Sharing out the kinetic energy in He₂H₃⁶⁺ as a piece of the face-centred cubic lattice

Nuclei 1–5, of charges 1, 2, 2, 1, 1, are fixed at (0,0,1), (0,1,0), (1,0,0), (1,1,1) and (2,2,1), in units of 1.2/√2. An electron in ℝ³, at distances r₁, …, r₅ from them, has H = −½Δ − 1/r₁ − 2/r₂ − 2/r₃ − 1/r₄ − 1/r₅ in atomic units. How well do fragments of fewer than 5 nuclei bound its ground energy E from below?

Bounds are rounded outwards (lower ones down, upper ones up). Gaps, and the percentages of them closed, come from the printed bounds.

The point group Cs makes the sites within {2,3} equivalent. The distances are
site | to 1 | to 2 | to 3 | to 4 | to 5
1 | 0 | 1.2 | 1.2 | 1.2 | 2.4
2 | 1.2 | 0 | 1.2 | 1.2 | 2.08
4 | 1.2 | 1.2 | 1.2 | 0 | 1.2
5 | 2.4 | 2.08 | 2.08 | 1.2 | 0

If H is an average of Hamiltonians with charges on fewer sites, E is at least the average of their ground energies, since H's ground state is a trial state for each of these fragments. If each fragment's weight is shared among its images under Cs, it's enough to match the total charges 1 on {1}, 4 on {2,3}, 1 on {4} and 1 on {5}. Single atoms do best with charge 7 each and the weights 1/7, 4/7, 1/7 and 1/7, which gives E ≥ −24.5. For more sites, a search with linear programs picks weights, and charges in steps of 0.5. Pairs are certified in spheroidal coordinates, larger fragments by Birman–Schwinger.

With nearest-neighbour pairs:
−½Δ − 3.5/r₁ − 3.5/r₂ (sites 1.2 apart) ≥ −9.55, weight 2/7
−½Δ − 3.5/r₂ − 3.5/r₃ (sites 1.2 apart) ≥ −9.55, weight 3/7
−½Δ − 3.5/r₄ − 3.5/r₅ (sites 1.2 apart) ≥ −9.55, weight 2/7
The charges add up: (2/7)(3.5) = 1 on {1}; (2/7)(3.5) + (3/7)(7) = 4 on {2,3}; (2/7)(3.5) = 1 on {4}; (2/7)(3.5) = 1 on {5}. So E ≥ −(2/7)(9.55) − (3/7)(9.55) − (2/7)(9.55) ≥ −9.55.

With all pairs:
−½Δ − 3.5/r₁ − 3.5/r₅ (sites 2.4 apart) ≥ −7.61, weight 2/7
−½Δ − 3.5/r₂ − 3.5/r₃ (sites 1.2 apart) ≥ −9.55, weight 3/7
−½Δ − 3.5/r₂ − 3.5/r₄ (sites 1.2 apart) ≥ −9.55, weight 2/7
The charges add up: (2/7)(3.5) = 1 on {1}; (3/7)(7) + (2/7)(3.5) = 4 on {2,3}; (2/7)(3.5) = 1 on {4}; (2/7)(3.5) = 1 on {5}. So E ≥ −(2/7)(7.61) − (3/7)(9.55) − (2/7)(9.55) ≥ −9.00.

With triples:
−½Δ − 2.5/r₁ − 2.5/r₂ − 2.5/r₃ (sites 1.2, 1.2, 1.2 apart) ≥ −8.29, weight 14/75
−½Δ − 2/r₁ − 2/r₂ − 2.5/r₅ (sites 1.2, 2.4, 2.08 apart) ≥ −5.28, weight 4/15
−½Δ − 2/r₂ − 2/r₃ − 2/r₄ (sites 1.2, 1.2, 1.2 apart) ≥ −6.13, weight 1/15
−½Δ − 2.5/r₂ − 2.5/r₃ − 2.5/r₄ ≥ −8.29, weight 26/75
−½Δ − 2/r₂ − 2/r₃ − 2.5/r₅ (sites 1.2, 2.08, 2.08 apart) ≥ −5.39, weight 2/15
The charges add up: (14/75)(2.5) + (4/15)(2) = 1 on {1}; (14/75)(5) + (4/15)(2) + (1/15)(4) + (26/75)(5) + (2/15)(4) = 4 on {2,3}; (1/15)(2) + (26/75)(2.5) = 1 on {4}; (4/15)(2.5) + (2/15)(2.5) = 1 on {5}. So E ≥ −(14/75)(8.29) − (4/15)(5.28) − (1/15)(6.13) − (26/75)(8.29) − (2/15)(5.39) ≥ −6.96.

With quadruples:
−½Δ − 1/r₁ − 2/r₂ − 2/r₃ − 1.5/r₄ (sites 1.2, 1.2, 1.2, 1.2, 1.2, 1.2 apart) ≥ −6.47, weight 4/7
−½Δ − 1.5/r₁ − 2/r₂ − 2/r₃ − 2.5/r₅ (sites 1.2, 1.2, 2.4, 1.2, 2.08, 2.08 apart) ≥ −6.76, weight 2/7
−½Δ − 2/r₂ − 2/r₃ − 1/r₄ − 2/r₅ (sites 1.2, 1.2, 2.08, 1.2, 2.08, 1.2 apart) ≥ −6.08, weight 1/7
The charges add up: (4/7)(1) + (2/7)(1.5) = 1 on {1}; (4/7)(4) + (2/7)(4) + (1/7)(4) = 4 on {2,3}; (4/7)(1.5) + (1/7)(1) = 1 on {4}; (2/7)(2.5) + (1/7)(2) = 1 on {5}. So E ≥ −(4/7)(6.47) − (2/7)(6.76) − (1/7)(6.08) ≥ −6.50.

All 5 nuclei together, with 10 Sturmian shells each, give −6.456 ≤ E ≤ −6.431 in 1.2 s. Gaps are measured from −6.431.
fragments | site sets tried | lower | gap/(−E) | previous gap closed | added time
atoms | 4 | −24.5 | 281% | – | –
nearest-neighbour pairs | 5 | −9.55 | 48% | 83% | 60 ms
all pairs | 7 | −9.00 | 40% | 18% | 0.1 s
triples | 7 | −6.96 | 8.2% | 79% | 6.9 s
quadruples | 4 | −6.50 | 1.1% | 87% | 13 s
About 16% of the last gap is slack in the fragments' own floors, judging by uncertified energies.

By weight, the chosen pairs are 1.54 apart, against 1.50 over all 10 pairs. Searching again without one pair and its equivalents takes −9.00 to −10.20 for {2,3}, −9.07 for {1,5} and −9.07 for {2,4}. The pair bound lets each fragment choose its own state, with these uncertified moments:
state | ⟨−½Δ⟩ | ⟨1/r⟩ at 1 | ⟨1/r⟩ at 2,3 | ⟨1/r⟩ at 4 | ⟨1/r⟩ at 5
{1,5}, charges 3.5, 3.5 | 6.00 | 1.94 | – | – | 1.94
{2,3}, charges 3.5, 3.5 | 5.35 | – | 2.13 | – | –
{2,4}, charges 3.5, 3.5 | 5.35 | – | 2.13 | 2.13 | –
all 5 | 2.1 | 1.00 | 1.49 | 1.05 | 0.527
On average they pay 5.54 of kinetic energy for 14.5 of attraction, where the real state pays 2.1 for 8.5.

The nuclei repel by at least 14.00, so the −9.55 from nearest-neighbour pairs, unlike the atoms' bound, puts this geometry above −2, the energy of He⁺ and 4 distant bare nuclei.